Boundary terms in a cluster bound for the ionic Hubbard model on a chain with hexagons, 7-rings and five sites per cell at n = 1

Spin-½ electrons move on an infinite one-dimensional lattice with sites A, B, C, D and E in each cell. Each cell's bonds, with the far end's cell offset in brackets, are of four types:
  α: A–B, A–B(1)
  β: A–D, E–A(1)
  γ: C–D, C–E
  δ: D–E(1)
Coordination numbers are 4 for A, 2 for B and C, and 3 for D and E.

  H = −Σ_bonds t T_ij + Σ_sites [U d_i + ε n_i],

with T_ij = Σ_σ (c†_iσ c_jσ + h.c.), n_i = n_i↑ + n_i↓ and d_i = n_i↑ n_i↓. Here t = 1 and U = 1; ε = −0.5 on A; ε = 0.5 on B, C, D and E. There is n = 1 electron per site, and e is the ground-state energy per site.

Take the cluster C0 D0 E0 A1 B1 E1, with sites numbered 1 to 6 in that order. Sites are named by position, so B1 is site B of cell 1. Which equalities between the means of equivalent operators raise its lower bound on e most, starting from equal weights?

Bounds are rounded outwards (lower ones down, upper ones up), and a tiny safety margin can shift even round values. Gaps and percentages come from the printed numbers.

Averaging a ground state over the lattice's symmetries keeps its energy and gives equivalent terms equal means. The equivalent sites are D ~ E. So if a cluster operator h has the same total coefficient, for each type of term, as one cell of H − μ Σ n_i, then 5e − 5μ = ⟨h⟩, which is at least the lowest level λ of h over all sectors of particle number and Sᶻ. Each bound has its own best μ, and a cluster's means refer to a mixture of the lowest states of h with the right density. The cluster has the bonds α 45, β 34, γ 12 13, δ 26. Equal weights give
  h = −2(T_34 + T_45) − (T_12 + T_13 + T_26) + (d_1 + d_4 + d_5) + (2/3)(d_2 + d_3 + d_6) − 0.5 n_4 + 0.5(n_1 + n_5) + (1/3)(n_2 + n_3 + n_6) − μ[(n_1 + n_4 + n_5) + (2/3)(n_2 + n_3 + n_6)],
and e ≥ −1.4287 at μ ≈ 0.58. The largest sector has 400 states. Some of the means that should agree are (uncertified)
  n_2 1.004, n_3 0.990, n_6 1.006;
  T_12 0.975, T_13 1.438.

Upper bounds come from trial states. Uncorrelated sites, filled at random so as to minimize just the on-site terms, have energy 0.3. A Hartree–Fock state (local spins up to 0.04, hardly any net spin) gives e ≤ −0.9207. Matrix-product states of bond dimension 16, 40 and 100 give e ≤ −0.8176, −0.8903 and −0.9209. A gap is the distance from a lower bound to −0.9209, relative to the energy 0.3 + 0.9209 = 1.2209 gained over the uncorrelated sites.

If operators F and G are equivalent in the lattice, a multiple of F − G may be added to h, and the best one forces ⟨F⟩ = ⟨G⟩. We write S_i for the spin at i, X_ij = Σ_σ (c†_iσ c_jσ + h.c.) n_i,−σ, Y_ij = Σ_σ (c†_iσ c_jσ + h.c.)(n_i,−σ − n_j,−σ)², S_ij = ½ c†_i σ c_j + h.c. (σ being the Pauli matrices) and R_kij = c†_k↑ c†_k↓ (c_i↓ c_j↑ + c_j↓ c_i↑) + h.c. For the five types of operator whose means disagree most, among simple ones on up to three orbitals, imposing just the most violated relation gives
  Y_13 − Y_12, with mean 0.491: e ≥ −1.4178;
  n_2 T_13 − n_3 T_12, with mean 0.483: e ≥ −1.4203;
  T_13 − T_12, with mean 0.463: e ≥ −1.4171;
  n_5 T_13 − n_5 T_12, with mean 0.380: e ≥ −1.4203;
  X_31 − X_21, with mean 0.225: e ≥ −1.4234.
Each step below makes such trials and keeps the best, reoptimizing all coefficients. An arrow is a translation, and ~ another symmetry.
step | F | G | their sites | ⟨F⟩, ⟨G⟩ before | both after | lower bound | its rise as a share of the starting gap
1 | T_13 | T_12 | C0 E0 ~ C0 D0 | 1.438, 0.975 | 1.243 | −1.4171 | 2.3%
2 | T_46 | T_24 | A1 E1 ~ D0 A1 | 0.029, −0.133 | −0.058 | −1.4147 | 0.5%
3 | n_1 T_25 | n_1 T_35 | C0 D0 B1 ~ C0 E0 B1 | 0.283, 0.057 | 0.194 | −1.4117 | 0.6%
4 | n_6 | n_3 | E1 → E0 | 1.089, 0.903 | 0.976 | −1.4059 | 1.1%
5 | n_2 n_5 | n_3 n_5 | D0 B1 ~ E0 B1 | 0.967, 0.870 | 0.916 | −1.4043 | 0.3%
6 | S_3·S_25 | S_2·S_35 | E0 D0 B1 ~ D0 E0 B1 | 0.012, −0.032 | −0.011 | −1.4021 | 0.4%
7 | T_25 | T_35 | D0 B1 ~ E0 B1 | −0.032, −0.078 | −0.045 | −1.4011 | 0.2%
8 | R_135 | R_125 | C0 E0 B1 ~ C0 D0 B1 | −0.233, −0.267 | −0.255 | −1.4004 | 0.1%
9 | n_2 S_4·S_6 | n_6 S_2·S_4 | D0 A1 E1 ~ E1 D0 A1 | 0.009, −0.007 | 0.00005 | −1.3999 | 0.1%
10 | n_2 n_4 | n_4 n_6 | D0 A1 ~ A1 E1 | 1.096, 1.063 | 1.075 | −1.3995 | 0.1%
11 | X_23 | X_32 | D0 E0 ~ E0 D0 | 0.002, −0.018 | −0.007 | −1.3993 | 0.04%
12 | X_64 | X_24 | E1 A1 ~ D0 A1 | 0.050, 0.028 | 0.038 | −1.3991 | 0.04%

At step 6 the largest mismatch, 0.076 between n_3 T_25 and n_2 T_35, would have gained 0.0009, against 0.0022 for the one kept. Steps 2, 3, 5, 6, 7, 8, 9, 10, 11 and 12 bring in operators that h did not contain. Rounded to three decimals, the final certificate, at μ = 1.525, adds to h
  0.379(T_13 − T_12) + 0.301(T_46 − T_24) + 0.176(n_1 T_25 − n_1 T_35) + 0.468(n_6 − n_3) + 0.063(n_2 n_5 − n_3 n_5) + 0.684(S_3·S_25 − S_2·S_35) + 0.269(T_25 − T_35) + 0.267(R_135 − R_125) + 0.382(n_2 S_4·S_6 − n_6 S_2·S_4) + 0.118(n_2 n_4 − n_4 n_6) + 0.125(X_23 − X_32) + 0.117(X_64 − X_24).
With 0, 1, 2, … electrons the lowest levels are about 0.00, −4.59, −8.85, −11.44, −13.74, −14.26, −14.620, −14.54, −14.29, −13.39, −12.25, −9.89, −7.25. The proved minimum gives e ≥ [−14.6201 + 1.525 × 5]/5 ≥ −1.3991.

Optimizing the weights of H's terms imposes 5 relations and gives −1.4155. Whole families, with P_ij = c†_i↑ c†_i↓ c_j↓ c_j↑ + h.c., add to that:
family | more relations | lower bound | share of that gap closed
+ T_ij | 2 | −1.4021 | 2.7%
+ n_k T_ij | 6 | −1.4031 | 2.5%
+ d_k T_ij | 6 | −1.4084 | 1.4%
+ Y_ij | 3 | −1.4090 | 1.3%
+ S_k·S_ij | 6 | −1.4092 | 1.3%
+ R_kij | 6 | −1.4110 | 0.9%
+ X_ij | 8 | −1.4122 | 0.7%
+ n_k S_i·S_j | 6 | −1.4135 | 0.4%
+ d_k S_i·S_j | 6 | −1.4143 | 0.2%
+ S_i·S_j | 3 | −1.4144 | 0.2%
+ P_ij | 3 | −1.4147 | 0.2%
+ n_i n_j | 3 | −1.4149 | 0.1%
+ n_i d_j | 8 | −1.4151 | 0.1%
+ the families on up to two orbitals together | 33 | −1.3975 | 3.6%
+ the families on up to three orbitals together | 70 | −1.3961 | 3.9%
The first eight families' largest mismatches at the optimized weights are T_25 0.0001 against T_35 −0.167; n_2 T_46 0.076 against n_6 T_24 −0.140; d_2 T_46 0.029 against d_6 T_24 −0.032; Y_46 0.016 against Y_24 −0.064; S_2·S_46 0.041 against S_6·S_24 −0.010; R_624 0.012 against R_246 −0.044; X_46 0.009 against X_42 −0.074; n_1 S_3·S_5 0.029 against n_1 S_2·S_5 0.007.
The families d_i d_j and n_k n_i n_j, with four relations in all, gain next to nothing alone and have no row. The last row took 6 s from a warm start, and the twelve chosen relations reach 91% of its gain over their starting point.

The gap 0.4752 of the best bound splits among the terms of H by the difference of their uncertified means:
term | coefficient per site | mean in the bound | in the best trial state | part of the gap
d_i on A | 0.2 | 0.2783 | 0.3390 | 0.012
n_i on A | −0.1 | 1.0761 | 1.1961 | −0.012
d_i on B | 0.2 | 0.1870 | 0.2303 | 0.009
n_i on B | 0.1 | 0.9210 | 1.0407 | 0.012
d_i on D and E | 0.4 | 0.2392 | 0.1774 | −0.025
n_i on D and E | 0.2 | 1.0051 | 0.9092 | −0.019
T_ij on α bonds | −0.4 | 1.5822 | 1.0400 | 0.217
T_ij on β bonds | −0.4 | 1.1940 | 0.7675 | 0.171
T_ij on δ bonds | −0.2 | 1.5677 | 0.9410 | 0.125
Three smaller terms, not listed, make up −0.015.

Result: −1.3961 ≤ e ≤ −0.9209, a gap of 39%. The lower bound comes from adding the families on up to three orbitals together, by a separate certificate that is not shown.